A quantum dot of six unit cubes in two layers

Layer 1:
· · ·
A B C
D · ·

Layer 2:
E · ·
F · ·
· · ·

Layers are stacked along z, with x to the right and y up the page. Bound the lowest eigenvalue λ of the continuum −∇² in the union of A to F, with ψ = 0 on its surface. How is the kinetic energy shared between the directions?

Bounds, including the ranges in percent, are rounded outwards (lower ones down, upper ones up). Gaps and those ranges come from the printed bounds.

Enlarging the dot lowers λ, so the enclosing 3×3×2 box gives λ ≥ π²(1/9 + 1/9 + 1/4) ≥ 4.660. The ball of the same volume 6, with a radius just under 1.1273, lies lower too (Faber–Krahn), so λ ≥ π²/1.1273² ≥ 7.766. Along a wall-to-wall chord of length ℓ, the kinetic energy is at least π²/ℓ² per unit probability. Summed over the axis-parallel chords through a point, 1/ℓ² is 1/9 + 1/4 + 1/4 = 11/18 in A; 1/4 + 1/4 + 1 = 3/2 in F; 1/9 + 1 + 1 = 19/9 in B and C; 1/4 + 1 + 1 = 9/4 in D and E. So λ ≥ 11π²/18 ≥ 6.031.

A plane section, which costs at least its own lowest level (certified separately), can replace two of the chords. Each cube then pays for its section and for the chord normal to it.

normal | sections and their lower bounds | a cheapest cube | λ ≥
x | ADEF 8.58; B, C 19.73 | A: 8.58 + π²/9 | 9.67
y | ABCF 9.35; D, E 19.73 | A: 9.35 + π²/4 | 11.81
z | ABCD 9.35; EF 12.33 | A: 9.35 + π²/4 | 11.81

The inscribed 3×1×1 box ABC gives λ ≤ 19π²/9 ≤ 20.84. A better trial state mixes the normalized ground states of four boxes, each extended by zero: u₁ on ABC (3×1×1, level 20.84), u₂ on AD (1×2×1, level 22.21), u₃ on AF (1×1×2, level 22.21) and u₄ on EF (1×2×1, level 22.21). Where they overlap, (∫uᵢuⱼ, ∫∇uᵢ·∇uⱼ) is (0.214, 2.89) for u₁u₂ and u₁u₃; (0.360, 5.34) for u₂u₃ and u₃u₄. These are rounded to the safe side, and ψ = 10u₁ + 8u₂ + 9u₃ + 4u₄ has ∫ψ² ≥ 411.52 and ∫|∇ψ|² ≤ 7795.85, so λ ≤ 18.95.

Hersch's method gives each shared face its own number p, and adds p∫ψ² over that face to the energy on one side and −p∫ψ² on the other, which changes nothing in total. Each cube then separates into intervals with these Robin coefficients at their ends (∞ at walls), and λ is at least the lowest cube's level. The table gives each interval's two coefficients and its ground state, with rounded constants and coordinates measured within the cube, and adds up the exact levels, each rounded down.

cube | x ends: ground state | y | z | level ≥
A | (∞, 2.1): sin(2.31x) | (2.2, ∞): sin(2.33(1−y)) | (∞, 1.1): sin(2.06z) | 5.33 + 5.41 + 4.24 = 14.98
B | (−2.1, 2.2): sinh(2.10(1−x) + 1.9) | (∞, ∞): sin(πy) | (∞, ∞): sin(πz) | −4.41 + 9.86 + 9.86 = 15.31
C | (−2.2, ∞): sinh(2.14(1−x)) | (∞, ∞): sin(πy) | (∞, ∞): sin(πz) | −4.58 + 9.86 + 9.86 = 15.14
D | (∞, ∞): sin(πx) | (∞, −2.2): sinh(2.14y) | (∞, ∞): sin(πz) | 9.86 − 4.58 + 9.86 = 15.14
E | (∞, ∞): sin(πx) | (−2.2, ∞): sinh(2.14(1−y)) | (∞, ∞): sin(πz) | 9.86 − 4.58 + 9.86 = 15.14
F | (∞, ∞): sin(πx) | (∞, 2.2): sin(2.33y) | (−1.1, ∞): sinh(0.553(1−z)) | 9.86 + 5.41 − 0.31 = 14.96

Hence λ ≥ 14.96, set by F, which beats the planes' 11.81. Subdividing tightens this. Each row below uses the optimal p on its grid for the lower bound, and Rayleigh–Ritz with piecewise triquadratic functions for the upper one. Graded parts grow as 1:3:5 from both ends.

parts per side | numbers p | functions | lower | upper | gap/upper | time
1 | 5 | 11 | 15.05 | 17.26 | 13% | 10 ms
2 equal | 92 | 207 | 15.64 | 16.93 | 7.6% | 30 ms
4 equal | 944 | 2303 | 16.15 | 16.77 | 3.7% | 0.2 s
4 graded | 944 | 2303 | 16.31 | 16.73 | 2.5% | 0.2 s
6 graded | 3420 | 8591 | 16.48 | 16.70 | 1.3% | 1.2 s

Let T be the ground state's kinetic energy along one axis. Multiplying that term by t is the same as dividing lengths along the axis by √t, and the new level is at most 16.70 + (t − 1)T.

axis | t | lower | upper | hence
x | 0.64 | 13.87 | 14.25 | T ≤ 7.87
x | 1.44 | 18.48 | 18.89 | T ≥ 4.04
y | 0.64 | 14.21 | 14.55 | T ≤ 6.92
y | 1.44 | 18.38 | 18.87 | T ≥ 3.81
z | 0.64 | 14.26 | 14.61 | T ≤ 6.78
z | 1.44 | 18.31 | 18.78 | T ≥ 3.65

With 16.48 ≤ λ ≤ 16.70, T is 24% to 48% of λ along x (the best trial state has 36.2%), 22% to 42% of λ along y (the best trial state has 32.6%) and 21% to 42% of λ along z (the best trial state has 31.2%).